An exciton in a spherical nanocrystal with an ionized donor

An electron (1) and a hole (2) have the mass ratio m₂/m₁ = 9. In excitonic units, without image forces, H = −0.45∇₁² − 0.05∇₂² − 1/r₁ + 1/r₂ − 1/r₁₂, in the continuum ball r < 0.25, with ψ = 0 at its wall. Enclose E, the lowest L = 0 level.

Bounds are rounded outwards (lower ones, floors and orbital energies down, and upper ones and Ritz values up). Gaps and differences come from the printed numbers.

With T₁ and T₂ the kinetic terms, 0.1T₁ + 0.005T₂ − 1/r₁₂ is hydrogen-like with 1/μ = 0.0905, so it's at least −μ/2 ≥ −5.6. The rest, with 0.9T₁ and 0.995T₂, has independent particles. Their orbitals, bounded by local energies and named as in hydrogen, put floors under the first levels. The last column is an estimate from above, from the largest basis below.
level | orbitals | their energies | floor | Ritz value
1 | 1s 1s | 54.0, 16.7 | 65.1 | 71.1
2 | 1s 2s | 54.0, 43.2 | 91.6 | 97.4
3 | 1s 3s | 54.0, 84.3 | 132.7 | 138.6
4 | 2p 2p | 123.4, 23.2 | 141.0 | 153.8
5 | 2p 3p | 123.4, 56.7 | 174.5 | 187.4
Given a floor ρ under level 2, Temple's inequality is E ≥ ⟨H⟩ − variance/(ρ − ⟨H⟩) for ⟨H⟩ < ρ. Lehmann's method optimizes it, and can use any later floor that exceeds the previous level's Ritz value, as at levels 2, 3, 4 and 5.

Let x₁, x₂ and x₁₂ be the distances in units of the radius. Trial functions are (1 − x₁)(1 − x₂) times a polynomial Q in them.
Q = 1 has, in the unit ball, ⟨−½∇₁²⟩ = 5, ⟨−½∇₂²⟩ = 5, ⟨1/x₁⟩ = 5/2, ⟨1/x₂⟩ = 5/2 and ⟨1/x₁₂⟩ = 25/14. In H these count 14.4, 1.6, −4, 4 and −4 times. So ⟨H⟩ ≈ 72.00 + 8.00 − 10.00 + 10.00 − 7.14, and E ≤ 72.9. With variance 941.5, Temple subtracts 941.5/18.74: E ≥ 22.6, which is weaker than level 1's floor.
Q = 3 + 3x₂ − x₁₂ has ⟨−½∇₁²⟩ = 34056/6785, ⟨−½∇₂²⟩ = 70851/13570, ⟨1/x₁⟩ = 17441/6785, ⟨1/x₂⟩ = 14939/6785 and ⟨1/x₁₂⟩ = 36964/20355. So ⟨H⟩ ≈ 72.28 + 8.35 − 10.28 + 8.81 − 7.26, and E ≤ 71.9. With variance 591.0, Temple subtracts 591.0/19.7: E ≥ 41.9, which is weaker than level 1's floor.
Q = 4 + 11x₁ + 33x₂ − 3x₁₂ − 11x₁² − 2x₁x₂ − 22x₂² − x₂x₁₂ + x₁₂² has ⟨−½∇₁²⟩ = 983038/198319, ⟨−½∇₂²⟩ ≈ 5.16320, ⟨1/x₁⟩ ≈ 2.51708, ⟨1/x₂⟩ ≈ 2.15944 and ⟨1/x₁₂⟩ ≈ 1.79144. So ⟨H⟩ ≈ 71.38 + 8.26 − 10.07 + 8.64 − 7.17, and E ≤ 71.1. With variance 25.02, Temple subtracts 25.02/20.56: E ≥ 69.8.

All Q up to a given degree, with gaps relative to ⟨1/r₁₂⟩ ≈ 7.16:
degree | functions | level whose floor is used | Lehmann lower | Ritz upper | relative gap | seconds, given the integrals
0 | 1 | 2 | 22 | 72.9 | 7.1 | 0.006
1 | 4 | 2 | 47 | 71.89 | 3.5 | 0.01
2 | 10 | 2 | 70.51 | 71.041 | 0.074 | 0.01
3 | 20 | 3 | 70.980 | 71.0236 | 0.0061 | 0.02
4 | 35 | 5 | 71.01834 | 71.019198 | 1.2e-4 | 0.02
5 | 56 | 5 | 71.01899 | 71.019120 | 1.8e-5 | 0.03
7 | 120 | 5 | 71.0191036 | 71.0191092 | 7.8e-7 | 0.04
9 | 220 | 5 | 71.01910803 | 71.01910897 | 1.3e-7 | 0.09
The first of these printed bounds to beat the floor 65.1 is at degree 2.

At degree 5, keeping only some powers of x₁₂, with the best Ritz value standing for E:
powers | functions | Lehmann | Ritz | E − Lehmann | Ritz − E
0 only | 21 | 70.77 | 71.13 | 0.25 | 0.11
0, 2, 4 | 34 | 70.90 | 71.032 | 0.12 | 0.013
0, 1 | 36 | 71.003 | 71.0227 | 0.016 | 0.0036

The best function's kinetic energies are 71.35 and 8.279, and the central charge contributes −10.05 and 8.598 (uncertified). As the radius varies:
radius | lower | upper
0.15 | 206.569 | 206.570
0.2 | 113.620 | 113.621
0.25 | 71.019 | 71.020
0.3 | 48.107 | 48.108